Magnetization steps of spins 1 on a polyhedron of 6 triangles, 6 quadrilaterals and 2 hexagons

All 15 sites have spin s = 1. H = Σ J Sᵢ·Sⱼ over 27 bonds:
J = 1 on the path 1–2–…–15, 1–3, 1–8, 2–11, 2–13, 3–5, 4–13, 5–8, 6–15, 7–9, 7–15, 10–12, 10–15, 12–14
Bound the lowest energy E(S) of each total spin. With M the total Sᶻ, which M are provably the ground state's in H − hM?

Bounds on E(S) are rounded outwards (lower ones down, upper ones up), and the largest ε is rounded up. Gaps come from the printed bounds.

The polarized state has E(15) = 27×1 = 27. A magnon Σ uᵢS⁻ᵢ lowers this by ε if εuᵢ = Σⱼ J sⱼ(uᵢ − uⱼ). Here Σⱼ J sⱼ is 3 on {1,4,6,9,11,14} and 4 on {2,3,5,7,8,10,12,13,15}, which leads to ε(ε − 5)²(ε² − 8ε + 11)(ε⁵ − 18ε⁴ + 122ε³ − 385ε² + 554ε − 279)² = 0. The largest ε is just under 6.2442 (2-fold). With each spin split into 2s spins 1/2, magnons are bosons whose hard cores and SᶻSᶻ repulsion (J > 0) only raise the energy, so E(15 − k) ≥ 27 − 6.2442k, and ε is the saturation field.

For S = 12, split H − 6.75M into solvable pieces, whose minima add up to a lower bound. S(A) sums the spins on the sites A, and a ⊗ b → c gives the sizes of two spins and of their sum. M′ is a piece's own M:
  0.25 S₂·S(1,11) − 0.75M′ is least at 1 ⊗ 2 → 2: 0.25×(−1) − 0.75×2 = −1.75; likewise S₅·S(4,6), S₈·S(1,9), S₁₀·S(9,11), S₁₃·S(4,14) and S₁₅·S(6,14)
  0.25 S₂·S(3,11) − 0.75M′ is least at 1 ⊗ 2 → 2: 0.25×(−1) − 0.75×2 = −1.75; likewise S₅·S(3,6), S₈·S(1,7), S₁₀·S(9,12), S₁₃·S(4,12) and S₁₅·S(7,14)
  0.5 S₂·S(11,13) − 1.5M′ is least at 1 ⊗ 2 → 2: 0.5×(−1) − 1.5×2 = −3.5; likewise S₅·S(6,8), S₈·S(1,5), S₁₀·S(9,15), S₁₃·S(2,4) and S₁₅·S(10,14)
  0.25 S₃·S(1,4) − 0.75M′ is least at 1 ⊗ 2 → 2: 0.25×(−1) − 0.75×2 = −1.75; likewise S₇·S(6,9) and S₁₂·S(11,14)
  0.375 S(1,2,3)² − 2.25M′ is least at spin 2: 0.375×6 − 2.25×2 = −2.25; likewise S(3,4,5)², S(6,7,15)², S(7,8,9)², S(10,11,12)² and S(12,13,14)²
Bonds in several pieces get their full J: 0.75 + 0.25 = 1 on 1–2, 1–3, 2–3; 0.5 + 2×0.25 = 1 on 1–8; 2×0.5 = 1 on 2–13 (and bonds equivalent by symmetry). The pieces' fields total 2.25 + 1.5 + 4×0.75 = 6.75 on 1, 4, 6, 9, 11, 14; 2.25 + 2×1.5 + 2×0.75 = 6.75 on 2, 5, 8, 10, 13, 15; 2×2.25 + 3×0.75 = 6.75 on 3, 7, 12. Subtract the squares' s(s+1) terms, 13.5. The sum is −6×1.75 − 6×1.75 − 6×3.5 − 3×1.75 − 6×2.25 − 13.5 = −74.25, so at M = S, E(S) ≥ −74.25 + 6.75S.

A moment bound minimizes ⟨H⟩ requiring only ⟨O†O⟩ ≥ 0 for spin polynomials O of a given degree, and that S² acts as S(S+1) in the moments used. From degree 2 it also uses two facts about a sector's lowest state: ⟨[H, Sᵢ·Sⱼ×Sₖ]⟩ = 0, and ⟨[O, [H, O]]⟩ ≥ 0 for O = Σ c Sᵢ·Sⱼ. At S = 12 the sizes are 21 (<0.1 s) and 987 (3 s) moments. Certified bounds on E(S), with the pieces retuned for each S:
S | multiplets | magnons ≥ | pieces ≥ | degree 1 ≥ | degree 2 ≥ | trial ≤
14 | 14 | 20.755 | 20.250 | 4.576 | 20.294 | 20.756
13 | 105 | 14.511 | 13.500 | −1.085 | 14.039 | 14.635
12 | 545 | 8.267 | 6.750 | −6.306 | 8.237 | 8.763
11 | 2170 | 2.023 | 0.000 | −11.088 | 2.894 | 3.760
10 | 6993 | −4.221 | −5.834 | −15.434 | −1.984 | −1.017
9 | 18,837 | −10.466 | −10.800 | −19.345 | −6.391 | −5.518
8 | 43,290 | −16.710 | −15.400 | −22.825 | −10.323 | −9.287
7 | 85,995 | −22.954 | −19.715 | −25.876 | −13.778 | −12.667
6 | 148,785 | −29.198 | −23.500 | −28.505 | −16.758 | −15.713
5 | 224,796 | −35.442 | −25.750 | −30.720 | −19.265 | −18.118
4 | 295,659 | −41.687 | −27.750 | −32.529 | −21.304 | −20.105
3 | 334,425 | −47.931 | −29.700 | −33.946 | −22.883 | −21.762
2 | 315,420 | −54.175 | −31.000 | −34.986 | −24.013 | −22.952
1 | 227,475 | −60.419 | −32.000 | −35.665 | −24.703 | −23.841
0 | 83,097 | −66.663 | −33.000 | −36.001 | −24.992 | −24.257

Relative to the spectrum's width, about 27 + 24.257 = 51.257, the worst gaps to the trial energies are 83% for magnons (at S = 0), 17% for pieces (at S = 0), 32% for degree 1 (at S = 14) and 2.3% for degree 2 (at S = 4).

M = S is lowest wherever its trial energy − hS is below the lower bound − hS′ of every other spin S′. That proves no step below saturation.